Barta bounds for the even (0,0) level of charges 5 and 4 in a plane at R = 0.12

An electron in ℝ² has H = −½Δ − 5/r_A − 4/r_B in atomic units, with A and B fixed 0.12 apart. With ξ = (r_A+r_B)/0.12 and η = (r_B−r_A)/0.12, the even (0,0) state is f(ξ)g(η), where f has no node and g has no node. We enclose its energy E without any integral.

Bounds are rounded outwards (lower ones down, upper ones up). Gaps come from the printed bounds.

The atomic ψ = exp(−10r_A) has Hψ/ψ = −50 − 4/r_B, which has no floor. With both cusps, exp(−10r_A − 8r_B) has Hψ/ψ = −82 − 80cos θ, where AB subtends θ at the electron, so −162 ≤ E ≤ −2.

For E = −(1250/9)p², 2r_Ar_B(H−E) acts on fg as the sum of
X = −(ξ²−1)∂² − ξ∂ + p²(ξ²−1) − 1.08ξ and Y = −(1−η²)∂² + η∂ + p²(1−η²) − 0.12η.
X's lowest eigenvalue α and Y's lowest β grow with p and cancel at this level, so α + β ≥ 0 at some p proves E ≥ −(1250/9)p². By Barta's inequality they lie within the ranges of Xf/f and Yg/g for positive trial functions.

From below, take p = 0.84, t = (ξ−1)/(ξ+1) in [0,1), and f = (ξ+1)^(0.15) e^(−0.84ξ)h(t). Then Xf/f has the term (1.68×0.65 − 1.08)ξ ≥ 0.012, and the rest is −0.327 + 0.053t − [t(1−t)²h″ + (0.5 − 5.06t + 1.2t²)h′]/h. Put h = exp(∫v dt) with v = −0.01. That makes the rest
−0.322 + 0.002t + 0.012t² − 0.0001t³,
which runs from −0.322 at t = 0 to −0.308 at 1. Adding the ξ term's 0.012, α ≥ −0.31.
Put g = exp(∫v dη) with v = 0.15 + 0.34η − 0.04η². Then Yg/g = 0.706 − 0.12η − 0.706η² − (1−η²)(0.363 + 0.022η + 0.104η² − 0.027η³ + 0.002η⁴) + η(0.15 + 0.34η − 0.04η²)
= 0.343 + 0.008η − 0.107η² + 0.009η³ + 0.102η⁴ − 0.027η⁵ + 0.002η⁶,
whose turning and end values are 0.350 at η = −1, 0.311 at −0.69, 0.343 at 0.04, 0.319 at 0.77 and 0.330 at 1. So β ≥ 0.31, α + β ≥ 0, and E ≥ −(1250/9)(0.84)² ≥ −98.0. Here and below, coefficients are shown rounded, but each step and value uses the exact ones.

From above, take p = 0.822, and f = (ξ+1)^(0.156) e^(−0.822ξ)h(t). Then Xf/f has the term (1.644×0.656 − 1.08)ξ ≤ −0.001536, and the rest is −0.3345 + 0.0537t − [t(1−t)²h″ + (0.5 − 4.976t + 1.188t²)h′]/h. Put h = exp(∫v dt) with v = −0.014. That makes the rest
−0.3275 − 0.0162t + 0.0170t² − 0.0002t³,
whose turning and end values are −0.3275 at t = 0, −0.3313 at 0.48 and −0.3268 at 1. Adding the ξ term's −0.001536, α ≤ −0.328.
Put g = exp(∫v dη) with v = 0.163 + 0.325η − 0.043η². Then Yg/g = 0.6757 − 0.12η − 0.6757η² − (1−η²)(0.3516 + 0.0200η + 0.0916η² − 0.0280η³ + 0.0018η⁴) + η(0.163 + 0.325η − 0.043η²)
= 0.3241 + 0.0231η − 0.0907η² + 0.0049η³ + 0.0898η⁴ − 0.0280η⁵ + 0.0018η⁶,
whose turning and end values are 0.3250 at η = −1, 0.2883 at −0.70, 0.3256 at 0.13, 0.3145 at 0.73 and 0.3250 at 1. So β ≤ 0.326, α + β ≤ −0.002, and E ≤ −(1250/9)(0.822)² ≤ −93.8.

At p = 0.84, α's floor −0.31 becomes −0.32 without the coefficient −0.01. At p = 0.84, β's floor 0.31 becomes 0.18 without the coefficient 0.15, −0.01 without the coefficient 0.34 and 0.29 without the coefficient −0.04. Without (ξ+1)^(0.15), Xf/f would fall like −0.24ξ and give no bound.

Tuning p and the polynomials in the two exponents, of the listed degrees in t and η, gives these bounds on E. It starts from a fit to the finite-difference results below. The slack is how far the floors lie under α and β at the true p.
degrees | lower | upper | gap/(−E) | slack under α, β | time
0, 0 | −202 | −65 | 143% | 0.006, 0.4 | 5 ms
0, 1 | −163 | −73 | 94% | 0.006, 0.3 | 50 ms
1, 2 | −98.8 | −92.9 | 6.2% | 0.0002, 0.03 | 80 ms
1, 3 | −97.0 | −94.2 | 2.9% | 0.0002, 0.01 | 90 ms
2, 4 | −95.81 | −95.39 | 0.44% | 1×10⁻⁵, 0.002 | 90 ms
3, 6 | −95.616 | −95.594 | 0.023% | <10⁻⁶, 0.0001 | 90 ms
4, 8 | −95.60557 | −95.60462 | 0.00099% | <10⁻⁶, 4×10⁻⁶ | 0.1 s

Finite differences, uncertified, give E ≈ −95.6051 and α = −β ≈ −0.3202. At degree 3, the best Yg/g touches its floor at −0.73 (weight 0.45) and 0.79 (weight 0.55), the weights being the Lagrange multipliers of the search for the highest floor. As a distribution these have ⟨η⟩ = 0.11 and ⟨η²⟩ = 0.58, against the true 0.15 and 0.55.